A massless particle in a double Gaussian well in one dimension: local-energy bounds for a nonlocal operator

In the continuum in one dimension (ħ = c = 1), H = |p| + V(r), where |p| = √(−∇²), r = |x| and V = −15e^(−r²) − 30e^(−4r²). Bound the lowest level E for even parity and odd parity. Gaps are relative to the binding energy.

Bounds are rounded outwards (lower ones down, upper ones up). Gaps come from the printed numbers.

Dividing out x turns the odd sector into the radial problem in D = 3 dimensions, and the even one has D = 1. The kernel of |p| is negative off the diagonal, so Barta's inequality survives: E ≥ inf L, with L = V + (|p|ψ)/ψ, for any positive ψ. Take ψ = z^h Q(z), with z = a²/(a² + r²), h = (D + 1)/2 and a polynomial Q. Since z^h is the Poisson kernel, |p| acts on it by a derivative in a, and further derivatives give |p|z^(h+j) = z^h Tⱼ(z)/a, with T₀ = 2hz − 1 and Tⱼ₊₁ = Tⱼ + [Tⱼ/2 − (1 − z)(hTⱼ + zTⱼ′)]/(h + j). For each number of terms, a is chosen anew and linear programs choose Q, which is rounded to integers, and interval arithmetic proves each infimum. The tables show L at a few radii, the Ritz upper bound from the same functions, and the gap between the two bounds.

For even parity, D = 1, and the recursion starts with T₀ = −1 + 2z, T₁ = −1/2 − 2z + 4z², T₂ = −3/8 − 3z/4 − 3z² + 6z³ and T₃ = −5/16 − z/2 − z² − 4z³ + 8z⁴.
- a = 0.2 and Q = 1 give L = V + (−5 + 10z) ≥ −40.76, tightest at r ≈ 0.13. This ψ has ⟨|p|⟩ = 5/2 and ⟨V⟩ ≈ −41.774.
- a = 0.3 and Q = 1 + 13z give L = V + (−75 − 240z + 520z²)/(3Q) ≥ −40.26, tightest at r ≈ 0.11.
- a = 0.4 and Q = 2 − 9z + 18z² give L = V + (−85 + 170z − 1800z² + 2160z³)/(8Q) ≥ −39.963, tightest at r ≈ 0.10.
- a = 0.5 and Q = 73 − 554z + 2488z² − 4337z³ + 3881z⁴ − 207z⁵ give L ≥ −39.9261, tightest at r ≈ 0.088.
- With four terms the search removed under 15% of the error, so no bound is listed.
terms | L(0.015) | L(0.05) | L(0.1) | L(0.2) | L(0.5) | lower | upper | gap | lower bound's time
1 | −40.03 | −40.25 | −40.67 | −39.98 | −26.34 | −40.76 | −39.274 | 3.7% | 9 ms
2 | −40.12 | −40.18 | −40.26 | −39.71 | −30.38 | −40.26 | −39.906 | 0.89% | 0.3 s
3 | −39.944 | −39.952 | −39.962 | −39.879 | −39.440 | −39.963 | −39.9196 | 0.11% | 0.3 s
6 | −39.9251 | −39.9256 | −39.9260 | −39.9218 | −39.674 | −39.9261 | −39.92346 | 0.0066% | 0.5 s
With up to eight terms Ritz reaches −39.92346, which leaves a gap of 0.0066% of the binding energy, itself about 39.9.

For odd parity, D = 3, and the recursion starts with T₀ = −1 + 4z, T₁ = −1/4 − 2z + 6z², T₂ = −1/8 − z/2 − 3z² + 8z³ and T₃ = −5/64 − z/4 − 3z²/4 − 4z³ + 10z⁴.
- a = 0.25 and Q = 1 give L = V + (−4 + 16z) ≥ −34.36, tightest at r ≈ 0.17. This ψ has ⟨|p|⟩ = 6 and ⟨V⟩ ≈ −38.6516.
- a = 0.3 and Q = 1 + 19z give L = V + (−115 − 680z + 2280z²)/(6Q) ≥ −34.02, tightest at r ≈ 0.19.
- a = 0.4 and Q = 3 − 17z + 34z² give L = V + (−15 + 145z − 1020z² + 1360z³)/(2Q) ≥ −33.509, tightest at r ≈ 0.18.
- a = 0.4 and Q = 3 − 15z + 26z² − 5z³ give L = V + (−675 + 9680z − 52560z² + 72960z³ − 16000z⁴)/(128Q) ≥ −33.477, tightest at r ≈ 0.17.
- a = 0.5 and Q = 220 − 2020z + 7600z² − 13322z³ + 11115z⁴ − 1774z⁵ give L ≥ −33.4214, tightest at r ≈ 0.14 and 0.32.
terms | L(0.03) | L(0.1) | L(0.2) | L(0.4) | L(1) | lower | upper | gap | lower bound's time
1 | −33.11 | −33.88 | −34.22 | −28.11 | −9.13 | −34.36 | −32.651 | 5.1% | 9 ms
2 | −32.71 | −33.36 | −34.01 | −29.97 | −16.16 | −34.02 | −33.389 | 1.9% | 0.3 s
3 | −33.267 | −33.399 | −33.501 | −33.184 | −10.23 | −33.509 | −33.4121 | 0.29% | 0.3 s
4 | −33.372 | −33.436 | −33.467 | −33.459 | −6.92 | −33.477 | −33.4146 | 0.19% | 0.3 s
6 | −33.4141 | −33.4195 | −33.4191 | −33.3854 | −15.74 | −33.4214 | −33.41651 | 0.015% | 0.4 s
With up to eight terms Ritz reaches −33.41653, which leaves a gap of 0.015% of the binding energy, itself about 33.4.

The step from even parity to odd parity is between 6.5020 and 6.5096.